Charge transfer with five strictly correlated electrons on 5 sites of a honeycomb lattice

A finite lattice model has five electrons, at most two per site. Along two unit vectors at 60°, the sites are A (1,0), B (1,1), C (2,1), D (0,2), E (0,3):

  A
   B C
  D
   E

The Coulomb pair energy 60/r is rounded to w = 60, 35, 30, 23 at squared distances r² = 1, 3, 4, 7. A pair on one site has w = 180. For 0 ≤ x ≤ 1 the mean occupations are ρ = A 0.7 + x, B 1.2 − x, C 1, D 2 − x, E 0.1 + x. A plan is a mixture of configurations (lists of occupied sites) with these means, and V(x) is the least mean repulsion of any plan.

The pair energies are
    A   B   C   D   E
A 180  60  35  35  23
B     180  60  60  35
C         180  35  30
D             180  60
E                 180

Lower bounds. For a potential u on the sites, let c be the least of repulsion minus summed u over the 51 configurations. Averaging over a plan gives V(x) ≥ c + Σ u_i ρ_i(x), a line of slope u_A + u_E − u_B − u_D. Each u below is optimal at the stated x, and a configuration that attains c is in brackets.
1. At x = 0, u = (0, 195, 20, 195, 20) has c = 595 − 605 = −10 (ABCDD) and Σuρ = 646 − 370x, so V ≥ 636 − 370x.
2. At x = 1, u = (118, 60, 0, 155, 138) has c = 491 − 529 = −38 (AACDE) and Σuρ = 478.4 + 41x, so V ≥ 440.4 + 41x.
3. Lines 1 and 2 cross at x ≈ 0.48, where u = (125, 80, 0, 175, 13) has c = 640 − 600 = 40 (AACDD) and Σuρ = 534.8 − 117x, so V ≥ 574.8 − 117x.
4. Lines 1 and 3 cross at x ≈ 0.24, where u = (0, 87, 7, 182, 20) has c = 595 − 458 = 137 (ABCDD) and Σuρ = 477.4 − 249x, so V ≥ 614.4 − 249x.
5. Lines 2 and 3 cross at x ≈ 0.85, where u = (138, 80, 0, 175, 26) has c = 571 − 557 = 14 (AABDE) and Σuρ = 545.2 − 91x, so V ≥ 559.2 − 91x.
6. Lines 1 and 4 cross at x ≈ 0.18, where u = (0, 182, 7, 182, 20) has c = 608 − 566 = 42 (ABBDE) and Σuρ = 591.4 − 344x, so V ≥ 633.4 − 344x.

Upper bounds. At both ends, and wherever the highest line changes, a plan attains it:
x = 0: 0.7 ABCDD + 0.2 BBCDD + 0.1 BCDDE costs 0.7·595 + 0.2·790 + 0.1·615 = 636.
Lines 1 and 6, x = 2.6/26 = 0.1: 0.8 ABCDD + 0.1 BBCDE + 0.1 BCDDE costs 0.8·595 + 0.1·615 + 0.1·615 = 599.
Lines 6 and 4, x = 19/95 = 0.2: 0.7 ABCDD + 0.2 ABCDE + 0.1 BCDDE costs 0.7·595 + 0.2·433 + 0.1·615 = 564.6.
Lines 4 and 3, x = 39.6/132 = 0.3: 0.6 ABCDD + 0.3 ABCDE + 0.1 ACDDE costs 0.6·595 + 0.3·433 + 0.1·528 = 539.7.
Lines 3 and 5, x = 15.6/26 = 0.6: 0.6 ABCDE + 0.3 AACDD + 0.1 ACDDE costs 0.6·433 + 0.3·640 + 0.1·528 = 504.6.
Lines 5 and 2, x = 118.8/132 = 0.9: 0.6 AACDE + 0.3 ABCDE + 0.1 ACDDE costs 0.6·491 + 0.3·433 + 0.1·528 = 477.3.
x = 1: 0.7 AACDE + 0.2 ABCDE + 0.1 ACDEE costs 0.7·491 + 0.2·433 + 0.1·511 = 481.4.
Mixing neighbouring plans attains it in between, so V is exact throughout. Its greatest sag below its end-to-end chord is 49.92, and relative to that the largest gap was 119% with 2 lines, 15% with 3, 13% with 4 and 4.1% with 5.

At a kink two potentials are optimal, so their difference stops a combination of counts n from fluctuating:
x | slope | in every optimal plan
0.1 | −370 → −344 | n(AE) = 1
0.2 | −344 → −249 | n(B) = 1
0.3 | −249 → −117 | n(A) = 1
0.6 | −117 → −91 | n(AE) = 2
0.9 | −91 → 41 | 33n(E) + 5n(C) = 38
For any bias b between −249 and −117, V(x) − bx is least at x = 0.3.